Handy–Bessis bounds for a linear rotor in the potential −12 cos θ − 25 cos²θ + 25 cos⁴θ, with M = 3

A linear rigid rotor at an angle θ to a field has H = J² + V, with V = −12 cos θ − 25 cos²θ + 25 cos⁴θ, in units of its rotational constant. Its angular momentum about the field is M = 3, and J is not truncated. Bound the lowest level of this sector, E₀.

Bounds, including derived ones, are rounded outwards (lower ones down, upper ones up). Widths and widening factors come from the printed numbers.

Let z = cos θ, with a prime for d/dz. The lowest state has no node, so μₜ = ∫zᵗ Gψ dz, with G = (1 − z²)^(3/2), are the moments of a positive measure. For a test function Gh, (H − E)Gh = GR with
  R = (z² − 1)h″ + 8zh′ + (25z⁴ − 25z² − 12z + 12 − E)h.
At E = E₀, ∫GRψ dz = 0. Taking h = zᵗ gives
  25μₜ₊₄ − 25μₜ₊₂ − 12μₜ₊₁ + [(t + 3)(t + 4) − E]μₜ − t(t − 1)μₜ₋₂ = 0
With μ₀ = 1, in terms of E, μ₁, μ₂ and μ₃,
  μ₄ = −0.48 + 0.04E + 0.48μ₁ + μ₂
  μ₅ = −0.8μ₁ + 0.04Eμ₁ + 0.48μ₂ + μ₃
  μ₆ = −0.4 + 0.04E + 0.48μ₁ − 0.2μ₂ + 0.04Eμ₂ + 0.48μ₃
  μ₇ = (−144 + 12E − 206μ₁ + 25Eμ₁ + 600μ₂ − 425μ₃ + 25Eμ₃)/625

Their Hankel matrix must be positive, also when weighted by 1 − z². For instance,
  μ₂μ₄ − μ₃² = −0.48μ₂ + 0.04Eμ₂ + 0.48μ₁μ₂ + μ₂² − μ₃² ≥ 0
Where that fails, some h has R > 0, which the integral above forbids at E₀. At E = 5,
  h = z² + 0.3z + 0.35
  h′ = 2z + 0.3
  h″ = 2
  R = 25z⁶ + 7.5z⁵ − 16.25z⁴ − 19.5z³ + 12.65z² + 0.3z + 0.45
R is positive for −1 < z < 1, with minimum 0.45 at z ≈ −0.0116. As h > 0 too, the local energy E + R/h exceeds E, and E₀ > 5 (Barta).
At E = 6.9,
  h = −z⁶ − z⁵ + 1.2z⁴ + 2.6z³ + 3z² + 2.21z + 1.207
  h′ = −6z⁵ − 5z⁴ + 4.8z³ + 7.8z² + 6z + 2.21
  h″ = −30z⁴ − 20z³ + 14.4z² + 15.6z + 6
  R = −25z¹⁰ − 25z⁹ + 55z⁸ + 102z⁷ − 26.1z⁶ − 89.25z⁵ + 12.895z⁴ + 20.01z³ − 1.795z² − 1.133z + 0.1557
R is positive for −1 < z < 1, with minimum 0.0068 at z ≈ 0.180. Also h > 0, so E₀ > 6.9.
At E = 12,
  h = −z² − 40z − 30
  h′ = −2z − 40
  h″ = −2
  R = −25z⁶ − 1000z⁵ − 725z⁴ + 1012z³ + 1212z² + 40z + 2
R is positive for −1 < z < 1, with minimum 1.7 at z ≈ −0.0169. Here h changes sign at z ≈ −0.765. Kept only where h < 0, so that hR < 0, the test function is a trial state of energy below E, so E₀ < 12.
At E = 7.1,
  h = z⁶ − 0.5z⁴ − 1.1z³ − 1.2z² − 0.98z − 0.488
  h′ = 6z⁵ − 2z³ − 3.3z² − 2.4z − 0.98
  h″ = 30z⁴ − 6z² − 6.6z − 2.4
  R = 25z¹⁰ − 37.5z⁸ − 39.5z⁷ + 65.4z⁶ + 9z⁵ − 23.45z⁴ + 0.51z³ + 2.48z² − 0.186z + 0.0088
R is positive for −1 < z < 1, with minimum 0.0045 at z ≈ 0.524. Here h changes sign at z ≈ −0.712, so E₀ < 7.1.
The table has the best bounds found as more moments are used, each with an exactly checked h. Diagonalization guides the search for E. The interval's width is relative to the first excitation energy in this sector, E₁ − E₀ ≈ 9.27.

moments up to | matrix size | E₀ | width | seconds
z⁴ | 3 | [−3.5, 24.2] | 3.0 | 0.07
z⁶ | 4 | [5.7, 10.3] | 0.50 | 0.04
z⁸ | 5 | [6.67, 8.2] | 0.17 | 0.04
z¹⁰ | 6 | [6.91, 7.07] | 0.017 | 0.05
z¹² | 7 | [6.986, 7.007] | 0.0023 | 0.06
z¹⁴ | 8 | [6.9994, 7.0014] | 2.2×10⁻⁴ | 0.08
z¹⁶ | 9 | [7.000340, 7.00049] | 1.6×10⁻⁵ | 0.09
z²⁰ | 11 | [7.00038954, 7.00039018] | 6.9×10⁻⁸ | 0.1

With moments up to z¹⁰: leaving out the matrix weighted by 1 − z² widens the interval to [6.78, 7.07], by a factor of 1.8.

E₀ is concave in the coefficient of z⁴ in V, with slope ⟨z⁴⟩. The same method gives E₀ ≥ 6.8188169 at 23 and E₀ ≥ 7.1743572 at 27. The chords to E₀ ≤ 7.00039018 at 25 put ⟨z⁴⟩ in [0.0869, 0.0908], and diagonalization gives 0.0889.

Perturbation theory about the free rotor multiplies its lowest state by 1 + h₁ + h₂ + …, with
  h₁ = (594z + 400z² − 225z⁴)/396
  h₂ = (15289560z + 34009568z² + 36067680z³ + 9720000z⁴ − 22934340z⁵ − 13068000z⁶ + 3675375z⁸)/31049568
Its partial sums, of the terms as rounded, compare with the best bounds on E₀ as follows.

order | energy term | sum | (sum − nearer bound)/(E₁ − E₀)
0 and 1 | 988/99 ≈ 9.980 | 9.980 | 0.32
2 | ≈ −2.191 | 7.789 | 0.085
3 | ≈ −1.047 | 6.742 | −0.028
4 | ≈ −0.171 | 6.571 | −0.046
5 | ≈ 0.270 | 6.841 | −0.017
6 | ≈ 0.279 | 7.120 | 0.013

Let E* be the lowest level for M = 4. With test functions (1 − z²)² h,
  R = (z² − 1)h″ + 10zh′ + (25z⁴ − 25z² − 12z + 20 − E)h
  25μₜ₊₄ − 25μₜ₊₂ − 12μₜ₊₁ + [(t + 4)(t + 5) − E]μₜ − t(t − 1)μₜ₋₂ = 0
  μ₄ = −0.8 + 0.04E + 0.48μ₁ + μ₂
  μ₅ = −1.2μ₁ + 0.04Eμ₁ + 0.48μ₂ + μ₃
  μ₆ = −0.72 + 0.04E + 0.48μ₁ − 0.68μ₂ + 0.04Eμ₂ + 0.48μ₃
At E = 16,
  h = z⁴ + 10z³ + 16z² + 11z + 8.02
  h′ = 4z³ + 30z² + 32z + 11
  h″ = 12z² + 60z + 32
  R = 25z⁸ + 250z⁷ + 375z⁶ + 13z⁵ − 263.5z⁴ − 67z³ + 71.5z² − 2.24z + 0.08
R is positive for −1 < z < 1, with minimum 0.062 at z ≈ 0.0161. Also h > 0, so E* > 16.
At E = 16.34,
  h = z⁶ + 0.3z⁵ − 0.5z⁴ − 1.4z³ − 1.8z² − 1.48z − 0.981
  h′ = 6z⁵ + 1.5z⁴ − 2z³ − 4.2z² − 3.6z − 1.48
  h″ = 30z⁴ + 6z³ − 6z² − 8.4z − 3.6
  R = 25z¹⁰ + 7.5z⁹ − 37.5z⁸ − 54.5z⁷ + 57.56z⁶ + 26.098z⁵ − 20.555z⁴ − 2.924z³ + 2.097z² − 0.0448z + 0.00954
R is positive for −1 < z < 1, with minimum 0.0056 at z ≈ −0.483. Here h changes sign at z ≈ −0.921, so E* < 16.34.
Moments up to z²⁰ put E* in [16.28063368, 16.28063388], and E* − E₀ in [9.28024350, 9.28024434].